Certified correlations of the spin-(½, 1) Heisenberg asymmetric sawtooth chain

Each cell n ∈ ℤ has spins aₙ and bₙ of lengths ½ and 1 (ħ = 1), and

H = Σₙ [aₙ·bₙ + 2 bₙ·aₙ₊₁ − 0.5 aₙ·aₙ₊₁].

Bound the mean of O = bₙ·bₙ₊₁, averaged over n, in every ground state, and then other correlations.

Bounds, including those on probabilities, are rounded outwards (lower ones down, upper ones up). Widths and probabilities come from the printed bounds.

The spectrum of O runs from −2 to 1. A matrix-product state of bond dimension χ = 32 has energy at most U = −2.37322 per cell. A ground state of H is a trial state for H + tΣₙO, so if that operator's energy is at least L(t), then t⟨O⟩ ≥ L(t) − U.

For t = 0.25, that operator is the sum of the translates of

K = 0.15 a₂·b₂ + 0.85 a₃·b₃ + 0.49 b₁·a₂ + 1.51 b₂·a₃ − 0.5 a₂·a₃ + 0.25 b₂·b₃.

The lowest sectors of K begin at −2.154 for total spin 0, −2.1828 for 1 and −2.1827 for 2. So ⟨O⟩ ≥ (−2.183 + 2.37322)/0.25 ≥ 0.760.

For t = −0.5, take

K = −0.06 a₂·b₂ + 1.06 a₃·b₃ + 0.3 b₁·a₂ + 1.7 b₂·a₃ − 0.5 a₂·a₃ − 0.84 b₁·b₂ + 0.34 b₂·b₃.

The lowest sectors of K begin at −2.693 for total spin 0, −2.8374 for 1 and −2.8370 for 2. So ⟨O⟩ ≤ (−2.838 + 2.37322)/(−0.5) ≤ 0.930.

Averaged over translations, any state's density matrix on the consecutive sites a₁, b₁, a₂, b₂, a₃, b₃, a₄, b₄, a₅ (written a₁…a₅) has equal marginals on its first and last seven spins. Minimizing the energy over all such matrices, at round values of t picked with hindsight from the optimization below, gives:

t | L(t) | ⟨O⟩
−0.2 | −2.5410 | ≤ 0.839
−0.1 | −2.4569 | ≤ 0.837
−0.05 | −2.4153 | ≤ 0.842
0.05 | −2.3335 | ≥ 0.794
0.1 | −2.2932 | ≥ 0.800
0.2 | −2.2142 | ≥ 0.795

With t optimized for each side, and shown rounded, the interval closes as follows. Each row rests on separate certificates, which are not printed. At infinite t, H drops out, which leaves a bound on O alone, such as an end of its spectrum. Widths are fractions of the operator's spectral range.

best cluster tried of each length, by L(0) | L(0) | best t (lower, upper) | ⟨O⟩ | width | time
b₁…a₃ | −2.451 | 0.296, −∞ | 0.665 to 1 | 11% | 0.1 s
b₁…b₃ | −2.391 | 0.297, −0.65 | 0.769 to 0.926 | 5.2% | 0.1 s
a₁…b₃ | −2.388 | 0.297, −0.528 | 0.773 to 0.913 | 4.7% | 0.2 s
b₁…b₄ | −2.3764 | 0.17, −0.2118 | 0.791 to 0.857 | 2.2% | 0.4 s
a₁…b₄ | −2.3764 | 0.17, −0.2117 | 0.791 to 0.857 | 2.2% | 0.9 s
a₁…a₅ | −2.37414 | 0.099, −0.109 | 0.800 to 0.836 | 1.2% | 8 s

Without any U, a₁…a₅ allows −1.501 to 1; with U = −1.62499 (χ = 1), −0.985 to 1; with U = −2.356 (χ = 2), 0.730 to 0.889; with U = −2.3726 (χ = 4), 0.795 to 0.841.

The same method bounds other means. The last two columns, from the density matrix that gives L(0) and from the trial state, are uncertified.

operator | spectral range | proved on a₁…a₅ | width | at L(0) | trial state
aₙ·bₙ | 1.5 | −0.533 to −0.486 | 3.1% | −0.510 | −0.509
bₙ·aₙ₊₁ | 1.5 | −0.903 to −0.877 | 1.7% | −0.890 | −0.891
aₙ·aₙ₊₁ | 1 | 0.159 to 0.175 | 1.6% | 0.167 | 0.165
bₙ·bₙ₊₁ | 3 | 0.800 to 0.836 | 1.2% | 0.819 | 0.814
aₙ·bₙ₊₁ | 1.5 | −0.309 to −0.259 | 3.3% | −0.284 | −0.276
bₙ·aₙ₊₂ | 1.5 | −0.355 to −0.311 | 2.9% | −0.333 | −0.328
aₙ·aₙ₊₂ | 1 | 0.093 to 0.122 | 2.9% | 0.109 | 0.102
bₙ·bₙ₊₂ | 3 | 0.654 to 0.717 | 2.1% | 0.687 | 0.669
aₙ·bₙ₊₂ | 1.5 | −0.294 to −0.210 | 5.6% | −0.265 | −0.235

These averages over n have consequences. The spins aₙ and bₙ add up to ½ with mean probability 65.7 to 68.9%. The spins bₙ and aₙ₊₁ are entangled for at least some n, as −0.877 < −0.5, the limit for separable states.